An electron and two charges in a hard ellipse

Let r₁ and r₂ be the distances from z = −0.5 and z = 0.5 on the axis. An electron is kept to r₁ + r₂ < 3, with ψ = 0 on the boundary and H = −½∇² + 1/r₁ − 1/r₂, in effective atomic units. Enclose E, the lowest level that is even in y, in the continuum (y, z) plane.

Bounds are rounded outwards (lower ones down, upper ones up), as are the least and greatest ratios before they are added. Gaps come from the printed numbers.

Removing the wall and the repulsion gives E ≥ −2.

With ξ, η = (r₁ ± r₂) and ψ = f(ξ)g(η), 2r₁r₂(H − ε)ψ/ψ = α(ξ) + β(η), where
  αf = (1 − ξ²)f″ − ξf′ − ½εξ²f,
  βg = (η² − 1)g″ + ηg′ + (½εη² − 2η)g.
For positive f and g that vanish at the wall, min α + min β ≥ 0 proves E ≥ ε, and max α + max β ≤ 0 proves E ≤ ε, since (H − ε)ψ/ψ then has one sign (Barta). Put ξ = 1 + 2t in f and η = 1 − 2t in g, with derivatives in t from now on. When a quotient's numerator and denominator are expanded in t^j(1 − t)^(n − j), it is a weighted mean of the ratios of their coefficients.

At ε = −1:
  αf = −(t + t²)f″ − (0.5 + t)f′ + (0.5 + 2t + 2t²)f, and a finite α needs f″(1) = −(3/4)f′(1),
  f = (1 − t)(16 − 15t + 9t² − 2t³) = 16 − 31t + 24t² − 11t³ + 2t⁴,
  α = (23.5 − t − 32.5t² + 19t³ + 14t⁴ − 4t⁵)/(16 − 15t + 9t² − 2t³),
  with ratios 23.5/16 ≈ 1.4688, 116.5/65 ≈ 1.7923, 198.5/109 ≈ 1.8211, 150.5/95 ≈ 1.5842, 68/43 ≈ 1.5814, 19/8 ≈ 2.3750.
  βg = −(t − t²)g″ − (0.5 − t)g′ − (2.5 − 6t + 2t²)g,
  g = 19 − 41t + 38t² − 21t³ + 7t⁴ − t⁵,
  β = (−27 + 61.5t − 69.5t² + 75.5t³ − 85t⁴ + 61.5t⁵ − 20t⁶ + 2t⁷)/(19 − 41t + 38t² − 21t³ + 7t⁴ − t⁵),
  with ratios −27/19 ≈ −1.4211, −127.5/92 ≈ −1.3859, −267.5/191 ≈ −1.4005, −294.5/219 ≈ −1.3447, −193/148 ≈ −1.3041, −80/58 ≈ −1.3793, −17.5/12 ≈ −1.4583, −1/1 ≈ −1.0000.
Since 1.468 − 1.459 > 0, E ≥ −1.

At ε = −0.2:
  αf = −(t + t²)f″ − (0.5 + t)f′ + (0.1 + 0.4t + 0.4t²)f,
  f = (1 − t)(14 − 10t + 5t² − t³) = 14 − 24t + 15t² − 6t³ + t⁴,
  α = (13.4 − 4.4t − 21.9t² + 13.9t³ + 1.6t⁴ − 0.4t⁵)/(14 − 10t + 5t² − t³),
  with ratios 13.4/14 ≈ 0.957, 62.6/60 ≈ 1.043, 94.5/105 ≈ 0.900, 55.8/94 ≈ 0.594, 13.1/43 ≈ 0.305, 2.2/8 ≈ 0.275.
  βg = −(t − t²)g″ − (0.5 − t)g′ − (2.1 − 4.4t + 0.4t²)g,
  g = 19 − 36t + 25t² − 8t³ + t⁴,
  β = (−21.9 + 48.2t − 58.5t² + 55.2t³ − 31.3t⁴ + 7.6t⁵ − 0.4t⁶)/(19 − 36t + 25t² − 8t³ + t⁴),
  with ratios −21.9/19 ≈ −1.153, −83.2/78 ≈ −1.067, −146/130 ≈ −1.123, −134.8/112 ≈ −1.204, −63.2/52 ≈ −1.215, −13.8/12 ≈ −1.150, −1.1/1 ≈ −1.100.
Since 1.05 − 1.06 < 0, E ≤ −0.2.

Polynomials fitted to flatten α and β do better, and are checked exactly. Numerical solutions guide the fits and each ε. The ranges are taken at ε ≈ E, and gaps are relative to the free level's binding 2 for charge 1. Degrees 2 and 3 gave no enclosure.
degree | range of α | range of β | lower | upper | relative gap | seconds
4 | 0.16 | 0.017 | −0.92 | −0.39 | 0.27 | 0.2
6 | 0.0063 | 9.3e-5 | −0.644 | −0.628 | 0.0080 | 0.1
8 | 2.3e-4 | 2.3e-7 | −0.63627 | −0.63571 | 2.8e-4 | 0.2
11 | 1.4e-6 | 9.6e-12 | −0.6359897 | −0.6359862 | 1.8e-6 | 0.2
15 | 1.4e-9 | 2.5e-15 | −0.6359879207 | −0.6359879171 | 1.8e-9 | 0.2
α and β approach the separation constants 1.283 and −1.283 (uncertified).

Varying the wall's ξ:
wall's ξ | lower | upper
2.4 | −0.0141 | −0.0140
3 | −0.6360 | −0.6359
3.8 | −0.8871 | −0.8870
4.6 | −0.9602 | −0.9601